Anharmonic zero-point energy of HAlF

In dimensionless normal coordinates q ∈ ℝ³, without rotational and Coriolis terms, model HAlF by H = Σωᵢ(pᵢ² + qᵢ²)/2 + V₃ + V₄ + 0.6Σqᵢ⁶, with pᵢ = −i∂ᵢ. In cm⁻¹, ω₁ = 1769 (Al–H stretch), ω₂ = 800 (Al–F stretch) and ω₃ = 572 (bend), and

V₃ = −192q₁³ − 47q₁q₂q₃ + 150q₁q₃² − 46q₂³ − 8.8q₃³,
V₄ = 25q₁⁴ − 2.6q₁²q₂² − 79q₁²q₃² + 3.7q₂⁴ + 6.1q₃⁴.

These are the leading terms, rounded, of a fit to B3LYP/def2-TZVPP gradients, and the sextic wall is added by hand. Bound the lowest eigenvalue E. All claims are about this model, not about experiment.

Bounds, including any figure marked "at least", are rounded outwards (lower ones down, upper ones up), and the threshold for t is rounded up. Widths and percentages come from the printed numbers.

The wall is needed. Without it, the potential along q = t(1, 0, 1) is 1170.5t² − 50.8t³ − 47.9t⁴, negative beyond t = 4.45, so a wave packet moved out there has arbitrarily low energy.

The harmonic ground state has energy 1570.5, plus ¾(25 + 3.7 + 6.1) + ¼(−2.6 − 79) = 5.7 from V₄ and 3.375 from the wall. So E ≤ 1579.575. At second order, V₃'s mean slopes lower this by 213²/3538 + 69²/1600 + 13.2²/1144 = 15.95, and its three-quantum states by 7.92 (5.21 from q₁³). The result, 1555.71, is no bound.

For polynomials Wᵢ(q), ‖(∂ᵢ + Wᵢ)ψ‖² ≥ 0 says that pᵢ² ≥ ∂ᵢWᵢ − Wᵢ². So E ≥ L if the potential plus Σωᵢ(∂ᵢWᵢ − Wᵢ²)/2 − L is a sum of squares. A semidefinite program finds W and a Gram matrix of size 20, which are then made exact and checked. The slack is the distance from L to the best upper bound, 1556.66, relative to the 22.9 by which the harmonic state lies above that.

terms in Wᵢ | coefficients | L | slack | time
linear | 12 | 997.6 | 2440% | 100 ms
linear, and qᵢ², qᵢ³ | 18 | 1400.7 | 681% | 100 ms
any quadratic (without qᵢ³) | 30 | 1228.9 | 1430% | 100 ms
cubic in qᵢ and one other mode | 48 | 1540.7 | 70% | 100 ms
any cubic | 60 | 1553.4 | 14% | 200 ms

Ritz's method gives E ≤ 1564.00 with up to 2 quanta (10 states), 1556.74 with up to 4 quanta (35 states), 1556.67 with up to 6 quanta (84 states) and 1556.66 with up to 14 quanta (680 states).

The last certificate's largest terms are

W₁ ≈ 0.994q₁ − 0.106q₁² − 0.088 + 0.044q₃² − 0.026q₁q₃²
W₂ ≈ 1.004q₂ − 0.057 − 0.056q₂² − 0.017q₁q₃ − 0.006q₃
W₃ ≈ 0.984q₃ + 0.124q₁q₃ − 0.056q₁²q₃ − 0.019q₁q₂ − 0.017

To first order, −192q₁³ calls for 3·(−192)/5307 = −0.11 as the coefficient of q₁² in W₁; the optimum has −0.11. The dual program is a relaxation: it minimizes the energy over moments of q that obey just these inequalities. The next table gives the fall in L when one Wᵢ alone is kept linear, and uncertified moments for linear W / cubic W / the best Ritz state.

mode | loss | ⟨q⟩ | ⟨q²⟩ | ⟨q⁴⟩
1 (1769) | 270 | −0.001 / 0.122 / 0.119 | 0.871 / 0.540 / 0.533 | 16.36 / 0.80 / 0.88
2 (800) | 33 | 0.019 / 0.085 / 0.083 | 0.554 / 0.509 / 0.506 | 4.89 / 0.77 / 0.77
3 (572) | 13 | 0.042 / 0.025 / 0.024 | 1.158 / 0.512 / 0.509 | 26.26 / 0.82 / 0.77

Of the first row's slack, the second row (one-mode terms) removes 72%, and the fourth (those and pairs of modes) 97%. For this model of HAlF, 1553.4 ≤ E ≤ 1556.66, a width of 0.21% of E. The harmonic value 1570.5 is too high by at least 13, and the second-order one is not excluded. With the wall raised from 0.6, the same methods give [1558.4, 1564.1] (width 5.7) at 1.8 and [1573, 1587] (width 14) at 6.

Gaps and ratios use the printed bounds unless stated. Intermediate decimals and uncertified values are each rounded from full precision, but the second-order result uses the printed terms. The final lower bound is the row 'any cubic', and needs its whole certificate, not just the terms printed.